Grand potential of free fermions on the edge-decorated honeycomb lattice with two types of bond at T = 1

The infinite edge-decorated honeycomb lattice has sites A to E in each cell (r₁,r₂). With a bare letter meaning cell 0, the bonds of type 1 are the translates of A–B, A–C and A–E(0,−1); those of type 2 are the translates of B–D(−1,0), C–D and D–E. Spinless fermions hop with the one-particle matrix h, whose elements are −3 on type 1 and −1 on type 2, with site energies 0 on A, D and 2 on B, C, E measured from the chemical potential. With Boltzmann's constant 1, bound W = 3/5 − T ln 2 − Ω, where Ω is the grand potential per site.

Bounds are rounded outwards (lower ones down, upper ones up), and the gaps between them come from the printed numbers.

Over h's eigenvalues ε, Ω = ⟨ε⟩/2 − T⟨ln 2cosh(ε/2T)⟩. So W is the mean of g(x) = ln cosh((1/2)√x) over the spectrum of x = h². As a sum of T ln(1 + x/ν²) over Matsubara frequencies ν, g has derivatives of alternating sign. The absolute entries of h map the site weights (3, 2, 2, 1, 2) to (18, 14, 14, 6, 14), at most 7 times as much, so x ≤ 49.

Summing the squares in a row of hᵏ gives the diagonal of h²ᵏ.
At A, h²: 3×3² = 27; h⁴: 27² + 3×6² + 3×3² = 864; h⁶: 3×96² + 54² + 3×6² + 6×3² = 30726; h⁸: 864² + 3×360² + 3×102² + 6×12² + 6×9² = 1167858.
At B, C and E, h²: 3² + 2² + 1² = 14; h⁴: 14² + 2×9² + 6² + 2² + 2×1² = 400; h⁶: 96² + 48² + 2×36² + 16² + 2×9² + 2×4² + 2×3² = 14580; h⁸: 400² + 2×369² + 360² + 56² + 2×36² + 2×33² + 2×12² + 8×9² = 570764.
At D, h²: 3×1² = 3; h⁴: 4×3² + 3×2² = 48; h⁶: 3×16² + 6×9² + 4×6² = 1398; h⁸: 3×102² + 3×56² + 48² + 6×36² + 6×9² = 51186.

For k = 0, 1, …, the moments mₖ = ⟨xᵏ⟩ begin 1, 72/5, 2112/5, 75864/5, 2931336/5, 116846952/5, 4725913584/5, 192512477376/5. The means of (49 − x)xᵏ begin 173/5, 1416/5, 27624/5, 157200, 26788512/5, 999587064/5.

A Gauss, Radau or Lobatto rule replaces the spectrum by a few weighted nodes with the same moments up to order K, fixing none, one or both ends of x's range as nodes. The others are the roots of a polynomial that is orthogonal under the weight which vanishes at those ends. The rule integrates a Hermite interpolant of g, whose remainder has one sign, so rules with a node at 0 give lower bounds and the others upper bounds.
K = 1: Lobatto gives (173/245) g(0) + (72/245) g(49), so W ≥ 0.825.
   Gauss gives g(72/5), so W ≤ 1.227.
K = 2: Radau gives (28/55) g(0) + (27/55) g(88/3), so W ≥ 0.991.
   Radau gives 0.8477 g(1416/173) + 0.1523 g(49) ≈ 0.672 + 0.428, so W ≤ 1.100.
K = 3: Lobatto gives 0.4099 g(0) + 0.49224 g(1151/59) + 0.09790 g(49) ≈ 0 + 0.7518 + 0.2749, so W ≥ 1.026.
   Gauss, from the roots of 224x² − 9469x + 41736, gives 0.7087 g(4.999) + 0.2913 g(37.27) ≈ 0.373 + 0.688, so W ≤ 1.061.
K = 4: Radau, from the roots of 1739x² − 88249x + 756311, gives 0.2910 g(0) + 0.4787 g(10.92) + 0.2303 g(39.83) ≈ 0 + 0.4764 + 0.5675, so W ≥ 1.043.
   Radau, from the roots of 115579x² − 4035934x + 14578776, gives 0.6525 g(4.092) + 0.2915 g(30.83) + 0.05600 g(49) ≈ 0.2887 + 0.6083 + 0.1572, so W ≤ 1.055.
K = 5: Lobatto, from the roots of 202483x² − 9386614x + 70723296, gives 0.2618 g(0) + 0.4796 g(9.468) + 0.2321 g(36.89) + 0.02647 g(49) ≈ 0 + 0.4270 + 0.5445 + 0.0743, so W ≥ 1.0458.
   Gauss, from the roots of 1100395x³ − 65964857x² + 906502702x − 1886156568, gives 0.50785 g(2.5252) + 0.288031 g(16.6482) + 0.204114 g(40.7732) ≈ 0.14582 + 0.39280 + 0.51054, so W ≤ 1.0492.

Gaps are relative to the last row's midpoint, W ≈ 1.05, and some odd K are skipped.
K | W ≥ | W ≤ | gap/W
6 | 1.04802 | 1.04882 | 0.076%
7 | 1.04812 | 1.04835 | 0.022%
8 | 1.048179 | 1.048260 | 0.0077%
10 | 1.0482246 | 1.0482329 | 0.00079%
12 | 1.04822657 | 1.04822722 | 6.2×10⁻⁵%
These rules and 20 exact moments took 0.1 s. The high-temperature series begins 9/5 − 11/5 + 3161/600 − 692121/44800 ≈ −10.58, with growing terms. At K = 8, knowing only x ≤ 98 gives W ≤ 1.048305, and having no ceiling W ≤ 1.048350, which multiply the gap by 1.6 and 2.1.

The derivatives of ½√x tanh(√x/2T) and of √x alternate too. At K = 12, the first gives the energy −0.8790229 ≤ ⟨H − μN⟩ ≤ −0.8790150 per site, hence for the entropy s = (⟨H − μN⟩ − Ω)/T, 0.2623508 ≤ s ≤ 0.2623595. The second gives −1.021 ≤ Ω ≤ −1.003 at T = 0.